Bosons with three-body repulsion on the chain of fused hexagons at filling 1

Each site of the infinite chain of fused hexagons (two legs ABAB…, with rungs between the A sites) holds any number of bosons, n = b†b. An A site (1/2 of all) has 2 leg bonds and 1 rung bond, and a B site has 2 leg bonds.
H = −Σ_leg K_ij − Σ_rung K_ij + Σ u_i, with K_ij = b_i†b_j + h.c. and u = −2n(n − 1) + 4n(n − 1)(n − 2).
Bound e, the lowest energy per site at mean density ⟨n⟩ = 1.

Bounds and percentage ranges are rounded outwards (lower ends down, upper ends up). Gaps and other percentages come from the printed numbers.

Anderson's bound writes H as a sum of overlapping cluster Hamiltonians h, each at least its lowest level. A chemical potential handles the density: replacing u by v = u + 2.9n shifts e by 2.9. Each h conserves N = Σ n, so small N can be diagonalized (levels at or near the minimum are rounded down, to certified floors). For the tail of large N, h is bounded by a sum of one-site floors, since ±K_ij ≤ n_i + n_j.
A leg bond, from A to B, has h = −K₁₂ + (1/3)v₁ + ½v₂. On |0, 2⟩, |1, 1⟩, |2, 0⟩ it is [0.9, −√2, 0; −√2, 29/12, −√2; 0, −√2, 0.6]. For N = 0…4 the lowest levels are 0, 0.18, −0.595, −0.387, 0.205. For whole n the floor is (4/3)n³ − (14/3)n² + 3.3n ≥ 8n − 20.1 on A and 2n³ − 7n² + 5.45n ≥ 8n − 17.1 on B, so h ≥ 8N − 37.2, which is at least 2.8 from N = 5 on.
A rung bond has h = −K₁₂ + (1/3)(v₁ + v₂). On |1, 1⟩, |2, 0⟩ (symmetrized) it is [29/15, −2; −2, 0.6]. For N = 0…4 the lowest levels are 0, −0.033, −0.8416, −0.822, −0.296. For whole n the floor is (4/3)n³ − (14/3)n² + 3.3n ≥ 5n − 11.4 on each end, so h ≥ 5N − 22.8, which is at least 2.2 from N = 5 on.
So e ≥ −2.9 − 0.595 + 1/4 × (−0.8416) ≥ −3.706.

For the star of bonds around an A site, let h be 0.84u + 2.61n at the centre, plus the mean of u + 3.25n − 2K over its 2 leg neighbours, plus 0.16u + 0.64n − 0.5K for its rung neighbour. For N = 0…9 the lowest levels are 0, 0.315, −0.222, −0.231, −0.2514, −0.046, 0.259, 1.056, 2.578, 5.962. For whole n the floor is 3.36n³ − 11.76n² + 8.51n ≥ 10n − 23.14 on the centre, 2n³ − 7n² + 5.625n ≥ 10n − 22.125 on each of 2 tips and 0.64n³ − 2.24n² + 1.74n ≥ 10n − 27.92 on one tip, so h ≥ 10N − 95.31, which is at least 4.69 from N = 10 on. The stars add up to H with u replaced by u + 3.25n, so e ≥ −3.25 + 1/2 × (−0.2514) ≥ −3.376.

Trial states bound e from above. The best Gutzwiller product of one-site states that was found has probabilities P(0), P(1), … ≈ 0.270, 0.367, 0.349, 0.014, <0.001, … with |⟨b⟩| = 0.94 on A, and 0.394, 0.324, 0.276, 0.006, <0.001, … with |⟨b⟩| = 0.85 on B. From its unrounded amplitudes, on-site energy −1.1299 and hopping −2.0479 give e ≤ −3.177. Products of clusters of 2 sites, holding 1/2 of the leg bonds, give −3.203. Matrix-product states of bond dimension 2, 4, 8 and 12 give −3.232, −3.259, −3.265 and −3.267.

In the table, a cluster's bonds first have equal weights within a class, each with its share of its ends. Then each u, n and bond gets its own weight. The chemical potential is optimized for every entry. Sectors up to the listed N (lower for a row's smaller clusters) are certified one by one, on symmetric states, which hold the lowest level by Perron–Frobenius. A double star is a bond and every bond that touches it. Gaps from the reweighted bounds to −3.267 are relative to T = 2.12, the size of the hopping energy in the matrix-product state.
clusters | sites | N ≤ | states in the largest sector | e ≥ (equal) | e ≥ (reweighted) | gap | seconds
bonds | 2, 2 | 24 | 25 | −3.704 | −3.695 | 20% | 0.2
stars | 4, 3 | 10 | 161 | −3.397 | −3.376 | 5.1% | 0.2
double stars | 5, 6 | 15 | 2508 | −3.335 | −3.321 | 2.5% | 2
hexagons | 6 | 15 | 3936 | −3.339 | −3.339 | 3.4% | 0.6

Once averaged over the lattice's symmetries, a state has the same ⟨n⟩, ⟨u⟩ and ⟨K⟩ throughout each class, and reweighting exploits that. The optimum of the equally weighted double stars has these uncertified averages:
part | averages | its best share of the class's u or K
α: 1 B site of degree 2 | ⟨n⟩ = 0.83, ⟨u⟩ = −0.92 | 0.02
β: 1 A site of degree 3 | ⟨n⟩ = 1.10, ⟨u⟩ = −1.25 | 0.02
γ: 1 B site of degree 1 | ⟨n⟩ = 0.73, ⟨u⟩ = −0.73 | 0.01
δ: 1 A site of degree 1 | ⟨n⟩ = 1.11, ⟨u⟩ = −1.18 | <0.01
ε: 1 A site of degree 1 | ⟨n⟩ = 1.24, ⟨u⟩ = −1.59 | <0.01
1 leg bond α–β | ⟨K⟩ = 1.57 | 0.01
1 leg bond β–γ | ⟨K⟩ = 1.60 | 0.01
1 rung bond β–δ | ⟨K⟩ = 1.95 | 0.02
1 leg bond α–ε | ⟨K⟩ = 1.79 | 0.01
ζ: 2 A sites of degree 3 | ⟨n⟩ = 1.12, ⟨u⟩ = −1.29 | 0.98
η: 4 B sites of degree 1 | ⟨n⟩ = 0.93, ⟨u⟩ = −1.10 | 0.97
4 leg bonds ζ–η | ⟨K⟩ = 1.77 | 0.97
1 rung bond ζ–ζ | ⟨K⟩ = 1.79 | 0.98
After reweighting, ⟨u⟩ = −1.02 on B sites, ⟨u⟩ = −1.35 to −1.28 on A sites, ⟨K⟩ = 1.72 on leg bonds and ⟨K⟩ = 1.80 on rung bonds. Leaving the weights of n, of u or of the bonds unoptimized gives −3.328, −3.326 or −3.333. With all weights free, also making equivalent sites agree on every P(n) up to n = 4 adds nothing visible. Thus −3.321 ≤ e ≤ −3.267, and the Gutzwiller bound is too high by 4.2% to 6.8% of T.

With the hopping scaled by s, using reweighted double stars:
s | e ≥ | Gutzwiller e ≤ | its largest |⟨b⟩|
1/4 | −2.074 | −1.999 | 0
1/2 | −2.349 | −2.247 | 0.83
3/4 | −2.797 | −2.683 | 0.91
5/4 | −3.876 | −3.701 | 0.96
3/2 | −4.447 | −4.244 | 0.98
2 | −5.619 | −5.366 | 1.00
As e is concave in s, the true hopping energy at s = 1 is at least (−5.619 + 3.267)/1 = −2.352 and at most (−3.267 + 2.797)/0.25 = −1.88.